Four electrons in a triple well, in one dimension

Four electrons (ħ = m = 1) move in the continuum on the whole line, in the potential v(x) = −6.5 exp(−(x + 2.5)²) − 6 exp(−x²) − 6 exp(−(x − 2.5)²). They have the softened Coulomb repulsion w(r) = 1/√(r² + 0.25). E is the lowest singlet, and E′ the lowest triplet.

Bounds, including those on v, orbital energies and Onsager's cost, are rounded outwards (lower ones down, upper ones up). Gaps and the percentage recovered come from the printed numbers.

Cutting the line at ±8 with Neumann conditions can only lower E, and v ≥ −0.001 outside. With one, two, three or four electrons out there, their repulsion dropped and the rest bounded as below, the energy is at least −13.022 − 0.001 = −13.023, −9.290 − 2 × 0.001 = −9.292, −4.954 − 3 × 0.001 = −4.957 or −4 × 0.001 = −0.004. So a lower bound for |x| < 8 holds on the whole line, up to −13.023.

Inside the cuts, orbitals 1 to 6 have energies of at least −4.954, −4.615, −4.479, −2.622, −2.165, −1.540. Dropping w gives E ≥ −2 × 4.954 − 2 × 4.615 = −19.138.

Onsager: w is positive definite, so the four electrons with countercharges 1.4, 0.9 and 1.1 at −2.5, 0 and 2.5 have energy ≥ 0, self-terms included. In place of their repulsion, v gains 1.4w(|x + 2.5|) + 0.9w(|x|) + 1.1w(|x − 2.5|), at a cost of ½(4 + 1.4² + 0.9² + 1.1²)w(0) + 2.25w(2.5) + 1.54w(5) ≤ 9.169. The new levels inside the cuts give E ≥ −2 × 2.223 − 2 × 2.101 − 9.169 = −17.817, recovering 41% of w's effect (about 3.26).

A preliminary trial state gives E ≤ −15.87. Bazley's inequality w ≥ P[P(w + c)⁻¹P]⁻¹P − c holds for any projection P and shift c > 0. If P keeps the orbital products with energy under the cutoff −15.87 + 6c, all others stay at or above −15.87, and a finite matrix gives the bound. Projected singly, the pairs in the orbitals (1,1,2,2), even or odd under exchange, would trade means for harmonic means:
pair | number | ⟨w⟩ | 1/⟨1/(w + 0.2)⟩ − 0.2
(1,1) even | 1 | 1.429 | 1.253
(1,2) odd | 3 | 0.400 − 0.041 ≈ 0.359 | 0.326
(1,2) even | 1 | 0.400 + 0.041 ≈ 0.441 | 0.349
(2,2) even | 1 | 0.990 | 0.707
First order is about −19.138 + 1.429 + 3 × 0.359 + 0.441 + 0.990 ≈ −15.201. The cutoff −14.67 keeps 37 singlets and gives −15.963. The best trial state's main configurations in the first eight orbitals have these uncertified weights.
orbitals | energy | in that matrix's lowest state | in the best trial state
(1,1,2,2) | −2 × 4.954 − 2 × 4.615 = −19.138 | 0.5309 | 0.5283
(1,1,3,3) | −2 × 4.954 − 2 × 4.479 = −18.866 | 0.2437 | 0.2488
(1,1,2,3) | −2 × 4.954 − 4.615 − 4.479 = −19.002 | 0.2138 | 0.2067
(1,2,3,3) | −4.954 − 4.615 − 2 × 4.479 = −18.527 | 0.0032 | 0.0030
(1,1,3,4) | −2 × 4.954 − 4.479 − 2.622 = −17.009 | 0.0021 | 0.0024
(1,1,2,5) | −2 × 4.954 − 4.615 − 2.165 = −16.688 | 0.0015 | 0.0014
(1,1,2,6) | −2 × 4.954 − 4.615 − 1.540 = −16.063 | 0.0008 | 0.0009
all others | – | 0.0040 | 0.0085

Rayleigh–Ritz with walls at ±8 gives upper bounds, and gaps are relative to w's effect, 3.26.
c | cutoff | Neumann states | lower | upper | gap | time
0.2 | −14.67 | 37 | −15.97 | −15.85 | 3.7% | 80 ms
0.5 | −12.87 | 121 | −15.912 | −15.875 | 1.1% | 0.11 s
1 | −9.87 | 429 | −15.894 | −15.879 | 0.46% | 0.28 s
1.5 | −6.87 | 1261 | −15.8873 | −15.8807 | 0.20% | 1.6 s
So −15.8873 ≤ E ≤ −15.8807. The trial state has ⟨Σw⟩ ≈ 3.11 and largest natural occupations 1.995, 1.314, 0.686, 0.005, with 1.97, 1.00 and 1.03 electrons nearest to x = −2.5, 0 and 2.5.

The same method encloses the other states.
state | bound without w (inside the cuts) | main orbitals and weight | lower | upper | minus E
lowest triplet | −19.002 | (1,1,2,3), 99% | −15.875 | −15.860 | [0.0057, 0.0273]
lowest quintet | −16.670 | (1,2,3,4), 97% | −13.9193 | −13.9172 | [1.9614, 1.9701]
The ratio of the quintet's excitation energy to the triplet's lies in [71.8, 345.7].

Other repulsions give:
w | E | E′ − E (≥ 0 by Lieb–Mattis)
0.1/√(r² + 0.25) | [−18.76779, −18.76751] | [0.08503, 0.08555]
0.25/√(r² + 0.25) | [−18.2629, −18.2616] | [0.0536, 0.0561]
0.5/√(r² + 0.25) | [−17.4608, −17.4528] | [0.0266, 0.0423]
1.5/√(r² + 0.25) | [−14.364, −14.337] | [0, 0.040]